Pairing of 10 active protons in the orbits above ⁷⁸Ni: quasi-spin bounds

Above a frozen core, the model keeps four levels (f5/2, p3/2, p1/2, g9/2) at ε = 0, 1.1, 2.5, 4 MeV, with room for Ω = 3, 2, 1, 5 time-reversed pairs. All 10 protons are paired (seniority 0). With p_j pairs in level j, and S₊ = Σ S_j₊ creating a pair in any state,
H = 2.2 p₂ + 5 p₃ + 8 p₄ − G S₊S₋, G = 0.2 MeV.
Bound the lowest energy E in this sector.

After allowing for any numerical error, bounds are rounded outwards (lower ones down, upper ones up), and the terms that go into them to the safe side. Gaps come from the printed numbers, unless stated otherwise.

The levels are quasi-spins 3/2, 1, 1/2, 5/2, with S_j₊S_j₋ = p_j(Ω_j − p_j + 1). The Fermi sea p = (3, 2, 0, 0) gives E ≤ 4.4 − 0.2·(3·1 + 2·1) = 3.4. The total quasi-spin is ≤ 11/2, so its Casimir gives S₊S₋ ≤ 5·7 = 35 and E ≥ 4.4 − 0.2·35 = −2.6. The state φ that attains 35 fills each level to 5/11, and has energy (5/11)·49.4 − 7 ≤ 15.4546.

Schur complement. The state φ draws 5 of 11 places without replacement, so its energy variance is (5·6/10)·[354.68/11 − (49.4/11)²] ≤ 36.22612. Orthogonal to φ the quasi-spin is ≤ 9/2, so S₊S₋ ≤ 4·6 and H ≥ 4.4 − 0.2·24 = −0.4. With φ's energy rounded down, the lower root of (15.45454 − E)(−0.4 − E) = 36.22612 gives E ≥ −2.4261.

Cauchy–Schwarz. Here the hole ordering S₊S₋ = S₋S₊ − 1 does better. With weights w = 0.102, 0.109, 0.23, 0.559 of sum 1, S₋S₊ ≤ Σ S_j₋S_j₊/w_j, so H ≥ Σ f_j(p_j) + 0.2 with convex f_j:
f₁ = −(0.2/0.102)(p + 1)(3 − p), increments −1.9608, 1.9608, 5.8824
f₂ = 2.2 p − (0.2/0.109)(p + 1)(2 − p), increments 2.2000, 5.8697
f₃ = 5 p − (0.2/0.23)(p + 1)(1 − p), increments 5.8696
f₄ = 8 p − (0.2/0.559)(p + 1)(5 − p), increments 6.9267, 7.6422, 8.3578, 9.0733, 9.7889
The 5 smallest increments end at 5.8697 (next: 5.8824) and give p = (2, 2, 1, 0), so E ≥ −5.88236 + 4.4 + 5 − 1.78891 + 0.2 ≥ 1.9287.

Two-level pieces. Write H as a sum of three pieces, each with one step of the spectrum and a share of G, so that E is at least the sum of their minima. With q pairs above level k, a piece is tridiagonal in q, for two quasi-spins that Perron–Frobenius makes maximal.
k | piece | quasi-spins | q | lowest ≥
1 | 2.2 q − 0.002 S₊S₋ | 3/2, 4 | 2 to 5 | 4.36590
2 | 2.8 q − 0.136 S₊S₋ | 5/2, 3 | 0 to 5 | −1.03998
3 | 3 q − 0.062 S₊S₋ | 3, 5/2 | 0 to 5 | −0.69472
Piece 1 has diagonal (4.366, 6.556, 8.754, 10.96) and off-diagonal −0.002·(√54, √80, √60). Shifted by −4.36590, its pivots are 0.000100, 0.0301, 4.38, 6.6 > 0.
Piece 2 has diagonal (−0.68, 0.896, 3.016, 5.68, 8.888, 12.64) and off-diagonal −0.136·(√30, √80, √108, √96, √50). Shifted by 1.03998, its pivots are 0.360, 0.395, 0.306, 0.187, 0.455, 12 > 0.
Piece 3 has diagonal (−0.62, 1.946, 4.76, 7.822, 11.132, 14.69) and off-diagonal −0.062·(√50, √96, √108, √80, √30). Shifted by 0.69472, its pivots are 0.0747, 0.0685, 0.0636, 1.99, 11.7, 15 > 0.
Summing all three, E ≥ 2.6312.

Pair vibrations (RPA). Close the lowest two levels, with five pairs and energy 4.4. Let b = S_j₋/√Ω_j above and S_j₊/√Ω_j below. Then b†b is at most the number of excitations and [b, b†] ≤ 1, so Bogoliubov's sum of squares for true bosons, if stable, still bounds H from below. The modes solve
3/z + 2/(z − 2.2) + 1/(5 − z) + 5/(8 − z) = 1/0.2.
At z = 3.00001 the left side is at most 1.00000 + 2.49997 + 0.50001 + 1.00001 < 1/0.2, so this chemical potential is stable, and the roots below that are ≤ 0.56346 and 3.00001. Their shifts from the closed levels give the zero-point energy, so E ≥ 4.4 − (0.56346 − 0) − (3.00001 − 2.2) ≥ 3.0365.

The projected BCS state (S₁₊ + 0.64 S₂₊ + 0.065 S₃₊ + 0.034 S₄₊)⁵|0⟩/5! has a squared norm of about 0.181, the t⁵ coefficient of (1 + t)³ (1 + 0.4096 t)² (1 + 0.004225 t) (1 + 0.001156 t)⁵. It has ⟨p⟩ ≈ 2.97, 1.95, 0.0314, 0.0433 and, from unrounded values, Σ 2ε_j⟨p_j⟩ ≤ 4.801875 and ⟨S₊S₋⟩ ≥ 8.413585, so E ≤ 4.801875 − 0.2·8.413585 ≤ 3.11916. Barta's least and greatest local energies Hψ/ψ for a converged ψ > 0 (23 components, 10 ms) give 3.11383 ≤ E ≤ 3.11384, with ⟨p⟩ ≈ 2.97, 1.95, 0.0340, 0.0442. That upper bound is a gain of 0.28616 MeV on the sea, of which this projected state misses 1.9%.

The column G = 0.2 gives the gap from each lower bound above to 3.11384, as a share of that gain. The other two use their own gains, and retuned, unrounded bounds.
method | G = 0.05 | G = 0.2 | G = 0.8 | time
Casimir | 11169% | 1997% | 139% | <1 ms
Schur | 21084% | 1936% | 81% | <1 ms
Cauchy–Schwarz | 1843% | 414% | 105% | 60 ms
two-level pieces | 141% | 169% | 9.6% | 50 ms
bosons | 2.3% | 27% | 75% | 50 ms